Lowest level of an undecomino with repulsive and attractive walls

· · · A · ·
B · · C D ·
E F G H I J
· K · · · ·

In the union of these 11 unit squares, a particle has the energy ∫|∇ψ|² + ∮αψ², so that ∂ψ/∂n + αψ = 0 on the boundary. Here α = −1.5 along the top of J; and α = 0.5 on every other wall. Bound the lowest eigenvalue λ, in the continuum, and decide its sign. Where is the coarse lower bound's slack?

Bounds are rounded outwards (lower ones down, upper ones up). Gaps come from the printed numbers.

A constant ψ gives λ ≤ (0.5×21 − 1.5×1)/11 = 9/11. Along a straight run of squares, the energy per unit probability is at least the lowest level of an interval with the same length and end coefficients.

direction | runs | length | α at the ends | level ≥
along x | A, B, K | 1 | 0.5, 0.5 | 0.921
along x | CD | 2 | 0.5, 0.5 | 0.426
along x | EFGHIJ | 6 | 0.5, 0.5 | 0.108
along y | ACH | 3 | 0.5, 0.5 | 0.264
along y | BE, DI, FK | 2 | 0.5, 0.5 | 0.426
along y | G | 1 | 0.5, 0.5 | 0.921
along y | J | 1 | −1.5, 0.5 | −2.462

No square's two runs are cheaper than J's, so slicing gives λ ≥ −2.354.

From above, try a piecewise bilinear ψ with these corner values:

 ·  ·  ·  1  1  ·  ·
 0  0  ·  1  2  2  ·
 0  0  0  1  3  8 17
 0  0  0  1  3  6  5
 ·  0  0  ·  ·  ·  ·

Summed over A to K, ∫|∇ψ|² = (4 + 0 + 16 + 136 + 0 + 0 + 6 + 24 + 106 + 490 + 0)/6 = 391/3 and ∫ψ² = (58 + 0 + 118 + 568 + 0 + 0 + 12 + 156 + 952 + 3136 + 0)/36 = 1250/9. The integral of ψ² is 163 where α = −1.5 and 680/3 where α = 0.5. So λ ≤ −3/500 ≤ −0.006000.

Hersch's method gives each shared edge its own number p, and adds p∫ψ² over that edge to the energy on one side and −p∫ψ² on the other, which changes nothing in total. Each square then separates into intervals with these Robin coefficients at their ends (α at walls), and λ is at least the lowest square's level. The table gives each interval's two coefficients and its ground state, with rounded constants and coordinates measured within the square, and adds up the exact levels, each rounded down.

square | x ends: ground state | y ends: ground state | level ≥
A | (0.5, 0.5): cos(0.960x − 0.48) | (−1.2, 0.5): cosh(1.28(1−y) + 0.41) | 0.921 − 1.648 = −0.727
B | (0.5, 0.5): cos(0.960x − 0.48) | (−1.2, 0.5): cosh(1.28(1−y) + 0.41) | 0.921 − 1.648 = −0.727
C | (0.5, −1.1): cosh(1.19x + 0.45) | (−0.2, 1.2): sin(0.751(1−y) + 0.56) | −1.409 + 0.564 = −0.845
D | (1.1, 0.5): cos(1.16x − 0.76) | (−1.4, 0.5): cosh(1.47(1−y) + 0.35) | 1.353 − 2.174 = −0.821
E | (0.5, −1.4): cosh(1.47x + 0.35) | (0.5, 1.2): cos(1.19y − 0.40) | −2.174 + 1.412 = −0.762
F | (1.4, −1.5): cosh(1.51x + 1.7) | (1.2, 0.5): cos(1.19y − 0.79) | −2.267 + 1.412 = −0.855
G | (1.5, −1.3): sinh(1.28x + 1.3) | (0.5, 0.5): cos(0.960y − 0.48) | −1.651 + 0.921 = −0.730
H | (1.3, −1.2): sinh(1.19x + 1.6) | (0.5, 0.2): cos(0.802y − 0.56) | −1.417 + 0.643 = −0.774
I | (1.2, −1.5): cosh(1.52x + 1.1) | (0.5, 1.4): cos(1.23y − 0.39) | −2.302 + 1.521 = −0.781
J | (1.5, 0.5): cos(1.25x − 0.87) | (0.5, −1.5): cosh(1.57y + 0.33) | 1.572 − 2.462 = −0.890
K | (0.5, 0.5): cos(0.960x − 0.48) | (0.5, −1.2): cosh(1.28y + 0.41) | 0.921 − 1.648 = −0.727

Hence λ ≥ −0.890, set by J. Subdividing tightens this. Each row below uses the optimal p on its grid for the lower bound, and Rayleigh–Ritz with piecewise biquadratic functions for the upper one. The best trial state's kinetic energy is 2.09. Graded parts grow as 1:3:5:… from both ends.

parts per side | numbers p | functions | lower | upper | gap/kinetic energy | time
1 | 11 | 67 | −0.872 | −0.593 | 13% | 5 ms
2 equal | 66 | 221 | −0.772 | −0.645 | 6.1% | 10 ms
4 graded | 308 | 793 | −0.704 | −0.669 | 1.7% | 30 ms
8 graded | 1320 | 2993 | −0.6827 | −0.6736 | 0.44% | 80 ms
16 graded | 5456 | 11617 | −0.6767 | −0.6743 | 0.11% | 0.4 s

The attraction pulls λ below zero, which the bilinear trial state is the first to prove.

With undivided squares, the best p makes all 11 levels equal, and their Lagrange multipliers act as probabilities. On the best trial state the 11 inequalities have a total slack of −0.6743 − (−0.872) ≈ 0.20. The shares, uncertified, are:

square | multiplier | trial probability | slack
J | 83.4% | 83.0% | 43.6%
I | 12.7% | 11.4% | 34.7%
D | 2.3% | 3.8% | 21.3%
H | 0.8% | 1.0% | 0.1%
C | 0.6% | 0.6% | 0.1%
the other six together | 0.2% | 0.2% | 0.2%